NH₄¹⁰⁺ as a bow tie, lowest π state: a lower bound from the local energy of a combination of Slater functions

An electron moves around these fixed nuclei, with positions (x, y, z) in bohr:
  1: charge 7 at (0, 0, 0)
  2: charge 1 at (0.87, 0.4, 0)
  3: charge 1 at (0.87, −0.4, 0)
  4: charge 1 at (−0.87, 0.4, 0)
  5: charge 1 at (−0.87, −0.4, 0)
E is the lowest level that is odd in z. In atomic units, without the constant repulsion between the nuclei, H = −∇²/2 + V, where V is the sum over the nuclei of −(charge)/(distance from the nucleus). The lowest such state is χ = z times a positive function, as it has no nodes beyond those that its symmetry forces. Since ∇²χ = 0, ∇²(χf) = χΔf, where Δf = ∇²f + 2∇χ·∇f/χ.
A variational calculation with many Gaussians gives E ≈ −9.821 (computed). The task is to prove a lower bound without a basis set.

Terms that are alike share a coefficient, and are written as sums:
  Σ is over all the nuclei
  Σ_A is over nucleus 1
  Σ_B is over nuclei 2, 3, 4 and 5
  Σ_K is over the pairs (2, 3) and (4, 5), 0.80 apart
  Σ_L is over the pairs (1, 2), (1, 3), (1, 4) and (1, 5), 0.96 apart
  Σ_T is over the triples (1, 2, 3) and (1, 4, 5)
Inside a sum, a, b and d are the electron's distances from the first, second and third nucleus. So |∇a| = 1 and Δa = 4/a, and c = ∇a·∇b is the cosine of the angle between the directions to the two nuclei. Also r² = x² + y² + z².

For a positive function P, which may have cusps but no kink across a surface, the local energy of φ = χP is
  W = Hφ/φ = V − ΔP/(2P).
For any state ψ of this symmetry, integration by parts gives ⟨ψ|H − W|ψ⟩ = ∫|∇ψ − ψ∇φ/φ|²/2 ≥ 0, so E ≥ inf W (Barta's inequality). If P is a linear combination of fixed functions, W ≥ a given bound is one linear constraint on the coefficients for each point, so the best bound comes from linear programs, and needs no integrals. Only a few constraints are active. Adding a multiple of f to P changes W at the rate ((V − W)f − Δf/2)/P. The sum of these rates, weighted by the active constraints' Lagrange multipliers, is the rate at which the best bound starts to change, so it gives the coefficient's sign. The exception is an f that outgrows P far away, as a negative coefficient would then make P negative. Limits are for ε → 0⁺. Where W diverges, the constraint is that its leading coefficient is not negative, and the rates are those of that coefficient. The rates use the printed coefficients. Multipliers and optimized values are only computed. The multipliers add up to 1, apart from those where W diverges, and negligible ones are left out. “Proved” means that P > 0 and W ≥ the bound were verified for all configurations by interval arithmetic on boxes, with 1/r as a coordinate far away, and with each pole bounded through its coefficient. Proved bounds are rounded down, and the gaps and their percentages come from the bounds and E as printed.

Far away, W tends to −k²/2 if P falls off as exp(−kr), so the bound can only approach E if k ≤ √(−2E) ≈ 4.43. Start with equal orbitals on all the nuclei, P = Σ(exp(−4a)). At a nucleus, W has a pole with coefficient 8/P minus the charge. For one nucleus of each kind:
  nucleus 1: P ≈ 1.087, coefficient 0.360
  nucleus 2: P ≈ 1.064, coefficient 6.519
No pole is negative, and E ≥ −14.2 is proved, which leaves a gap of 4.4 to the computed E. W is lowest at (0.3, 0, 0), 0.30 from nucleus 1, which is constraint (1).

Each new term comes from a scan of simple ones, with exponents and constants sized from the variational calculation. Every candidate in turn is added, with all the coefficients roughly optimized, and is set aside if that fails or makes them very large. One of the rest is picked by how close its bound comes to the computed E, with a penalty for a long formula. The other candidates shown are sampled afterwards, favouring those that gain, but leaving out any that beat it or nearly tie. Pairs of the candidates shown are tried too, though some may be skipped. A pair is kept only if it looks clearly better than those tried that include the term picked and have no tiny coefficient. The search also tries dropping a term that it added earlier. These tries are reported only when they are adopted.

Round 1. About 80 candidates are tried for a term βf, including these:
  f = Σ_B(exp(−4a)), Δf = Σ_B((16 − 16/a) exp(−4a)).
  f = Σ_K((a + b) exp(−2a − 2b)), Δf = Σ_K((4/a + 4/b − 24 − 8a/b − 8b/a + 8a + 8b − 8c + 8ac + 8bc) exp(−2a − 2b)). It outgrows P far away, so β ≥ 0.
  f = Σ_K(exp(−2a − 2b)), Δf = Σ_K((−8/a − 8/b + 8 + 8c) exp(−2a − 2b)).
  f = r² exp(−4√(0.3 + r²)), Δf = (10 + 16r⁴/(0.3 + r²) + 4r⁴/((0.3 + r²)√(0.3 + r²)) − 36r²/√(0.3 + r²)) exp(−4√(0.3 + r²)). It outgrows P far away, so β ≥ 0.
  f = Σ_A(a exp(−4a)), Δf = Σ_A((4/a − 24 + 16a) exp(−4a)). It outgrows P far away, so β ≥ 0.
  f = Σ_B(exp(−4a)/(2 + a)), Δf = Σ_B((−16/(a(2 + a)) + 16/(2 + a) − 4/(a(2 + a)²) + 8/(2 + a)² + 2/(2 + a)³) exp(−4a)).
With all the coefficients optimized again:
  f | rate at (1) | best β | bound
  Σ_B(exp(−4a)) | −3.4 | −0.91 | −11.3
  Σ_K((a + b) exp(−2a − 2b)) | −2.1 | no gain (meaning under about 1% of what is left to gain)
  Σ_K(exp(−2a − 2b)) | −1.3 | −0.77 | −13.6
  r² exp(−4√(0.3 + r²)) | −0.73 | no gain
  Σ_A(a exp(−4a)) | −0.82 | no gain
  Σ_B(exp(−4a)/(2 + a)) | −1.3 | −1.7 | −11.8
Keep Σ_B(exp(−4a)), so that P = Σ(exp(−4a)) + β Σ_B(exp(−4a)).
With β = −0.9, E ≥ −11.32 is proved, which leaves a gap of 1.5.
At the optimum, the active constraint is:
  (1) (0.53, 0, 0), 0.52 from nuclei 2 and 3: multiplier 1

Round 2. About 80 candidates are tried for a term γf, including these:
  f = Σ_L(ab exp(−5a − 5b)), Δf = Σ_L((4a/b + 4b/a − 10a(3 + c) − 10b(3 + c) + 2c + 50ab(1 + c)) exp(−5a − 5b)).
  f = Σ_L(b² exp(−4a)), Δf = Σ_L((10 − 16b²/a + 16b² − 16bc) exp(−4a)). It outgrows P far away, so γ ≥ 0.
  f = Σ_K(exp(−3.2a − 0.8b) + exp(−0.8a − 3.2b)), Δf = Σ_K((−12.8/a − 3.2/b + 0.64(17 + 8c)) exp(−3.2a − 0.8b) + (−3.2/a − 12.8/b + 0.64(17 + 8c)) exp(−0.8a − 3.2b)).
  f = Σ_L((a + b) exp(−2a − 2b)), Δf = Σ_L((4/a + 4/b − 24 − 8a/b − 8b/a + 8a + 8b − 8c + 8ac + 8bc) exp(−2a − 2b)). It outgrows P far away, so γ ≥ 0.
  f = exp(−4√(0.3 + r²)), Δf = (16r²/(0.3 + r²) + 4r²/((0.3 + r²)√(0.3 + r²)) − 20/√(0.3 + r²)) exp(−4√(0.3 + r²)).
  f = Σ_L(exp(−3.2a − 0.8b)), Δf = Σ_L((−12.8/a − 3.2/b + 0.64(17 + 8c)) exp(−3.2a − 0.8b)).
With all the coefficients optimized again:
  f | rate at (1) | best γ | bound
  Σ_L(ab exp(−5a − 5b)) | 0.32 | 4.5 | −10.56
  Σ_L(b² exp(−4a)) | −2.5 | no gain
  Σ_K(exp(−3.2a − 0.8b) + exp(−0.8a − 3.2b)) | 4.9 | 0.18 | −10.85
  Σ_L((a + b) exp(−2a − 2b)) | −0.23 | no gain
  exp(−4√(0.3 + r²)) | 0.30 | 1.1 | −11.06
  Σ_L(exp(−3.2a − 0.8b)) | 5.7 | 0.68 | −9.95
Keep Σ_L(exp(−3.2a − 0.8b)), so that P = Σ(exp(−4a)) + β Σ_B(exp(−4a)) + γ Σ_L(exp(−3.2a − 0.8b)).
With γ = 0.7 and β = −0.975, E ≥ −9.957 is proved, which leaves a gap of 0.14.
At the optimum, the active constraints are:
  (1) (0, 0, 0.5), 0.50 from nucleus 1: multiplier 0.84
  (2) (0.72, 0, 0.23), 0.49 from nuclei 2 and 3: multiplier 0.16

Round 3. About 80 candidates are tried for a term δf, including these:
  f = exp(−6√(0.3 + r²)), Δf = (36r²/(0.3 + r²) + 6r²/((0.3 + r²)√(0.3 + r²)) − 30/√(0.3 + r²)) exp(−6√(0.3 + r²)).
  f = Σ_K(ab exp(−5a − 5b)), Δf = Σ_K((4a/b + 4b/a − 10a(3 + c) − 10b(3 + c) + 2c + 50ab(1 + c)) exp(−5a − 5b)).
  f = Σ_T(abd exp(−1.4a − 1.4b − 1.4d)).
  f = exp(−4√(1 + r²)), Δf = (16r²/(1 + r²) + 4r²/((1 + r²)√(1 + r²)) − 20/√(1 + r²)) exp(−4√(1 + r²)).
With all the coefficients optimized again:
  f | rates at (1), (2) | weighted sum | best δ | bound
  exp(−6√(0.3 + r²)) | 0.076, −0.053 | 0.055 | 0.58 | −9.923
  Σ_K(ab exp(−5a − 5b)) | −0.0026, 0.19 | 0.028 | 1.3 | −9.932
  Σ_T(abd exp(−1.4a − 1.4b − 1.4d)) | −0.44, −0.57 | −0.46 | −0.0028 | −9.952
  exp(−4√(1 + r²)) | −0.023, −0.0057 | −0.020 | −0.59 | −9.945
Keep exp(−6√(0.3 + r²)), so that P = Σ(exp(−4a)) + β Σ_B(exp(−4a)) + γ Σ_L(exp(−3.2a − 0.8b)) + δ exp(−6√(0.3 + r²)).
With δ = 0.6, γ = 0.73 and β = −0.964, E ≥ −9.925 is proved, which leaves a gap of 0.10.
At the optimum, the active constraints are:
  (1) (0, 0, 0.5), 0.50 from nucleus 1: multiplier 0.64
  (2) (0.68, 0, 0.36), 0.57 from nuclei 2 and 3: multiplier 0.34
  (3) (0, 0, 0.07), 0.070 from nucleus 1: multiplier 0.02

Round 4. So far k = 4. Try other values in P = Σ(exp(−ka)) + β Σ_B(exp(−ka)) + γ Σ_L(exp(−0.8ka − 0.2kb)) + δ exp(−6√(0.3 + r²)), optimizing the coefficients for each:
  k = 3.1: −12.282
  k = 3.5: −11.035
  k = 3.8: −10.251
  k = 4: −9.924
  k = 4.1: set aside (meaning that the optimization failed, or made a coefficient far larger)
  k = 4.4: set aside
So k stays at 4.

Round 5. About 80 candidates are tried for a term ηf, including these:
  f = Σ_B(exp(−6a)), Δf = Σ_B((36 − 24/a) exp(−6a)).
  f = z² exp(−4√(0.3 + r²))/(0.3 + r²), Δf = (6/(0.3 + r²) − 36z²/((0.3 + r²)√(0.3 + r²)) − 18z²/(0.3 + r²)² + 16r²z²/(0.3 + r²)² + 20r²z²/((0.3 + r²)²√(0.3 + r²)) + 8r²z²/(0.3 + r²)³) exp(−4√(0.3 + r²)).
  f = exp(−4√(1 + r²)).
  f = Σ_T(exp(−1.4a − 1.4b − 1.4d)).
  f = x² exp(−6√(0.3 + r²)), Δf = (2 + 36r²x²/(0.3 + r²) + 6r²x²/((0.3 + r²)√(0.3 + r²)) − 54x²/√(0.3 + r²)) exp(−6√(0.3 + r²)).
  f = Σ_A(exp(−4a)/(0.5 + a)), Δf = Σ_A((−16/(a(0.5 + a)) + 16/(0.5 + a) − 4/(a(0.5 + a)²) + 8/(0.5 + a)² + 2/(0.5 + a)³) exp(−4a)).
  f = Σ_K(exp(−2a − 4b) + exp(−4a − 2b)), Δf = Σ_K((−8/a − 16/b + 20 + 16c) exp(−2a − 4b) + (−16/a − 8/b + 20 + 16c) exp(−4a − 2b)).
With all the coefficients optimized again:
  f | rates at (1), (2), (3) | weighted sum | best η | bound
  Σ_B(exp(−6a)) | −0.23, −0.35, −0.67 | −0.28 | −0.023 | −9.918
  z² exp(−4√(0.3 + r²))/(0.3 + r²) | 0.46, −0.26, −0.61 | 0.19 | 0.025 | −9.920
  exp(−4√(1 + r²)) | −0.023, 0.018, −0.82 | −0.025 | −0.21 | −9.922
  Σ_T(exp(−1.4a − 1.4b − 1.4d)) | −0.39, 2.6, −3.5 | 0.56 | 0.053 | −9.899
  x² exp(−6√(0.3 + r²)) | −0.030, 0.081, −0.020 | 0.0079 | 0.37 | −9.922
  Σ_A(exp(−4a)/(0.5 + a)) | −0.27, −0.70, 37 | 0.33 | 0.057 | −9.918
  Σ_K(exp(−2a − 4b) + exp(−4a − 2b)) | −0.19, 2.7, −0.66 | 0.78 | 0.049 | −9.903
Keep Σ_T(exp(−1.4a − 1.4b − 1.4d)), so that P = Σ(exp(−4a)) + β Σ_B(exp(−4a)) + γ Σ_L(exp(−3.2a − 0.8b)) + δ exp(−6√(0.3 + r²)) + η Σ_T(exp(−1.4a − 1.4b − 1.4d)).
With η = 0.053, δ = 0.8, γ = 0.66 and β = −0.99, E ≥ −9.901 is proved, which leaves a gap of 0.080.
At the optimum, the active constraints are:
  (1) (0, 0, 0.6), 0.60 from nucleus 1: multiplier 0.78
  (2) (0.45, 0.66, 0), 0.49 from nucleus 2: multiplier 0.13
  (3) (0.73, 0, 0.38), 0.57 from nuclei 2 and 3: multiplier 0.07
  (4) (0, 0, 0.08), 0.080 from nucleus 1: multiplier 0.02

Round 6. About 70 candidates are tried for a term ζf, including these:
  f = y² exp(−4√(0.3 + r²))/(0.3 + r²), Δf = (2/(0.3 + r²) − 36y²/((0.3 + r²)√(0.3 + r²)) − 18y²/(0.3 + r²)² + 16r²y²/(0.3 + r²)² + 20r²y²/((0.3 + r²)²√(0.3 + r²)) + 8r²y²/(0.3 + r²)³) exp(−4√(0.3 + r²)).
  f = exp(−6√(1 + r²)), Δf = (36r²/(1 + r²) + 6r²/((1 + r²)√(1 + r²)) − 30/√(1 + r²)) exp(−6√(1 + r²)).
  f = y² exp(−4√(1 + r²))/(1 + r²), Δf = (2/(1 + r²) − 36y²/((1 + r²)√(1 + r²)) − 18y²/(1 + r²)² + 16r²y²/(1 + r²)² + 20r²y²/((1 + r²)²√(1 + r²)) + 8r²y²/(1 + r²)³) exp(−4√(1 + r²)).
  f = z² exp(−6√(0.3 + r²)), Δf = (6 + 36r²z²/(0.3 + r²) + 6r²z²/((0.3 + r²)√(0.3 + r²)) − 54z²/√(0.3 + r²)) exp(−6√(0.3 + r²)).
  f = Σ_L((a − b)² exp(−2a − 2b)), Δf = Σ_L((8(a − b)/a − 8(a − b)²/a − 8(a − b)/b − 8(a − b)²/b + 4(1 − c) + 8(1 + c)(a − b)²) exp(−2a − 2b)).
  f = exp(−4√(0.3 + r²)).
  f = Σ_K(exp(−3.2a − 0.8b) + exp(−0.8a − 3.2b)).
With all the coefficients optimized again:
  f | rates at (1), (2), (3), (4) | weighted sum | best ζ | bound
  y² exp(−4√(0.3 + r²))/(0.3 + r²) | −0.23, 0.54, −0.15, −0.21 | −0.12 | no gain
  exp(−6√(1 + r²)) | 0.0075, 0.0024, 0.00024, −0.095 | 0.0043 | 4.5 | −9.885
  y² exp(−4√(1 + r²))/(1 + r²) | −0.027, 0.084, −0.026, −0.011 | −0.012 | no gain
  z² exp(−6√(0.3 + r²)) | 0.083, −0.068, −0.034, −0.068 | 0.052 | 0.056 | −9.897
  Σ_L((a − b)² exp(−2a − 2b)) | 0.18, −0.43, −1.0, 4.0 | 0.095 | 0.029 | −9.898
  exp(−4√(0.3 + r²)) | 0.20, 0.059, −0.020, −4.1 | 0.080 | 0.12 | −9.892
  Σ_K(exp(−3.2a − 0.8b) + exp(−0.8a − 3.2b)) | −0.951, 1.91, 8.25, −4.04 | 0.0032 | no gain
Keep exp(−6√(1 + r²)), so that P = Σ(exp(−4a)) + β Σ_B(exp(−4a)) + γ Σ_L(exp(−3.2a − 0.8b)) + δ exp(−6√(0.3 + r²)) + η Σ_T(exp(−1.4a − 1.4b − 1.4d)) + ζ exp(−6√(1 + r²)).
With ζ = 4, η = 0.056, δ = 0.6, γ = 0.606 and β = −0.985, E ≥ −9.886 is proved, which leaves a gap of 0.065.
At the optimum, the active constraints are:
  (1) (0.36, 0.67, 0), 0.58 from nucleus 2: multiplier 0.45
  (2) (0, 0, 0.47), 0.47 from nucleus 1: multiplier 0.32
  (3) (0, 0, 0.24), 0.24 from nucleus 1: multiplier 0.14
  (4) (0.66, 0, 0.43), 0.62 from nuclei 2 and 3: multiplier 0.09

Round 7. About 70 candidates are tried for a term κf, including these:
  f = Σ_T(abd exp(−1.4a − 1.4b − 1.4d)).
  f = y² exp(−6√(1 + r²)), Δf = (2 + 36r²y²/(1 + r²) + 6r²y²/((1 + r²)√(1 + r²)) − 54y²/√(1 + r²)) exp(−6√(1 + r²)).
  f = Σ_K((a + b) exp(−2a − 2b)). It outgrows P far away, so κ ≥ 0.
  f = Σ_L(exp(−2a − 2b)), Δf = Σ_L((−8/a − 8/b + 8 + 8c) exp(−2a − 2b)).
With all the coefficients optimized again:
  f | rates at (1), (2), (3), (4) | weighted sum | best κ | bound
  Σ_T(abd exp(−1.4a − 1.4b − 1.4d)) | −0.12, −0.51, −0.88, −0.21 | −0.36 | −0.0021 | −9.884
  y² exp(−6√(1 + r²)) | 0.014, −0.0033, −0.0023, −0.0035 | 0.0046 | 2.7 | −9.878
  Σ_K((a + b) exp(−2a − 2b)) | 0.13, −1.0, −1.7, 2.3 | −0.29 | no gain
  Σ_L(exp(−2a − 2b)) | 1.8, −1.0, −2.8, 2.8 | 0.35 | 0.089 | −9.860
Keep Σ_L(exp(−2a − 2b)), so that P = Σ(exp(−4a)) + β Σ_B(exp(−4a)) + γ Σ_L(exp(−3.2a − 0.8b)) + δ exp(−6√(0.3 + r²)) + η Σ_T(exp(−1.4a − 1.4b − 1.4d)) + ζ exp(−6√(1 + r²)) + κ Σ_L(exp(−2a − 2b)).
With κ = 0.09, ζ = 13, η = 0.043, δ = 0.44, γ = 0.18 and β = −1.0019, E ≥ −9.862 is proved, which leaves a gap of 0.041.

In all, P = Σ(exp(−4a)) − 1.0019 Σ_B(exp(−4a)) + 0.18 Σ_L(exp(−3.2a − 0.8b)) + 0.44 exp(−6√(0.3 + r²)) + 0.043 Σ_T(exp(−1.4a − 1.4b − 1.4d)) + 13 exp(−6√(1 + r²)) + 0.09 Σ_L(exp(−2a − 2b))
gives E ≥ −9.862. The gap is 0.42% of the binding energy, −E.